Quantum Max Cut on a polyhedron of 7 triangles and 3 pentagons

On 10 qubits, hᵢⱼ = (1 − SWAPᵢⱼ)/2 projects on a singlet. Bound the top eigenvalue λ of Σ hᵢⱼ over the 18 edges 1–2, 1–9, 1–10, 2–3, 2–5, 3–4, 3–5, 3–7, 3–8, 4–5, 4–7, 5–6, 5–7, 6–7, 6–10, 7–8, 8–9, 9–10.

Bounds are rounded outwards (lower ones down, upper ones up). Percentages come from the printed bounds, and the share of λ that the matching achieves is rounded down.

Any state's score bounds λ from below. A maximum cut, {1,5,7,8,10} | {2,3,4,6,9}, misses 1–10, 2–3, 3–4, 5–7, 7–8, and scores 13/2 as a product state. Singlets on the matching 1–2, 3–8, 4–7, 5–6, 9–10 leave 1/4 on the other edges, and score 5 + 13/4 = 8.25.

From above, a star of d edges has Σh ≤ (d+1)/2, so the positive parts of 2⟨h⟩ − 1 form a fractional matching. Its dual, yᵢ + yⱼ ≥ 1 with y = 1/2 on every vertex, gives λ ≤ (18 + 5)/2 = 11.5.

Squares of Hermitian operators are nonnegative, and expand by h² = h and {hᵢⱼ, hᵢₖ} = (hᵢⱼ + hᵢₖ − hⱼₖ)/2. Images are under the 6 symmetries generated by (3 5)(6 8)(9 10) and (1 9)(2 8)(5 7).
  (10 − 6h₁,₂ − 5(h₂,₃ + h₂,₅))² = 100 − 54h₁,₂ − 47.5(h₂,₃ + h₂,₅) − 15(h₁,₃ + h₁,₅) − 12.5h₃,₅, weight 2, 3 images
  (4 − (h₂,₃ + h₃,₈) − 2(h₃,₄ + h₃,₅ + h₃,₇))² = 16 − 3.5(h₂,₃ + h₃,₈) − 6(h₃,₄ + h₃,₅ + h₃,₇) − (h₂,₄ + h₂,₅ + h₂,₇ + h₄,₈ + h₅,₈ + h₇,₈) − 0.5h₂,₈ − 2(h₄,₅ + h₄,₇ + h₅,₇), weight 3, 3 images
  (3 − 2(h₃,₄ + h₄,₅ + h₄,₇))² = 9 − 4(h₃,₄ + h₄,₅ + h₄,₇) − 2(h₃,₅ + h₃,₇ + h₅,₇), weight 20
  (3 − 2(h₁,₉ + h₁,₁₀ + h₉,₁₀))² = 9 − 6(h₁,₉ + h₁,₁₀ + h₉,₁₀), weight 18
The weighted sum is ≥ 0, with constant 3×2×100 + 3×3×16 + 20×9 + 18×9 = 1086. Dropping non-edges, each coefficient of −h should reach 108:
  1–2, 6–10, 8–9: 2×54 = 108
  1–9, 1–10, 9–10: 18×6 = 108
  2–3, 2–5, 3–8, 5–6, 6–7, 7–8: 2×47.5 + 3×3.5 + 3×1 = 108.5
  3–4, 4–5, 4–7: 3×6 + 2×3×2 + 20×4 = 110
  3–5, 3–7, 5–7: 2×12.5 + 2×3×6 + 3×2 + 20×2 = 107, short by 1 each
Since h ≤ 1, λ ≤ (1086 + 3)/108 < 10.0834.

Diagonalization certifies 9.15425 ≤ λ ≤ 9.15426. Measured from the lower end, the stars are 26% off and these squares 10%. At level k of a hierarchy, a semidefinite program finds the best sum of squares of degree-k polynomials in Paulis or swaps:
  Pauli level 1 (12 moments): λ ≤ 11.8677, 30% off
  swap level 1 (132 moments): λ ≤ 9.5076, 3.9% off
  Pauli level 2 (132 moments, 0.1 s): λ ≤ 9.2868, 1.4% off
  swap level 1 plus products of two edges (544 moments, 0.8 s): λ ≤ 9.15426, <0.001% off

Uncertified ⟨h⟩ at swap level 1 (in brackets, one of several top eigenstates, symmetrized), for one edge of each symmetry class: 0.73 (0.72) on 1–2, 0.49 (0.46) on 1–9, 0.55 (0.52) on 2–3, 0.57 (0.56) on 3–4, 0.28 (0.27) on 3–5. The relaxation puts 12.010 on the 36 pairs within {1,2,3,5…10}, where a total spin ≥ 1/2 allows (9 − 1)(9 + 3)/8 = 12. That constraint alone gains almost nothing.

Total spin 5 scores 0. For each lower total spin S, the top eigenvalue, and its bound from swap level 1 with ⟨hS²⟩ = S(S+1)⟨h⟩ imposed:
  S = 4, irrep [9,1], dimension 10 − 1 = 9: x/2 ≈ 3.171, where x³ − 13x² + 52x − 62 = 0; bound 3.235
  S = 3, irrep [8,2], dimension 45 − 10 = 35: 5.550; bound 5.826
  S = 2, irrep [7,3], dimension 120 − 45 = 75: 7.551; bound 7.767
  S = 1, irrep [6,4], dimension 210 − 120 = 90: 8.532; bound 9.006
  S = 0, irrep [5,5], dimension 252 − 210 = 42: 9.154; bound 9.494
Only S = 0 has a bound reaching λ.

By the printed squares alone, the matching achieves 8.25/10.0834 ≥ 81.8% of λ.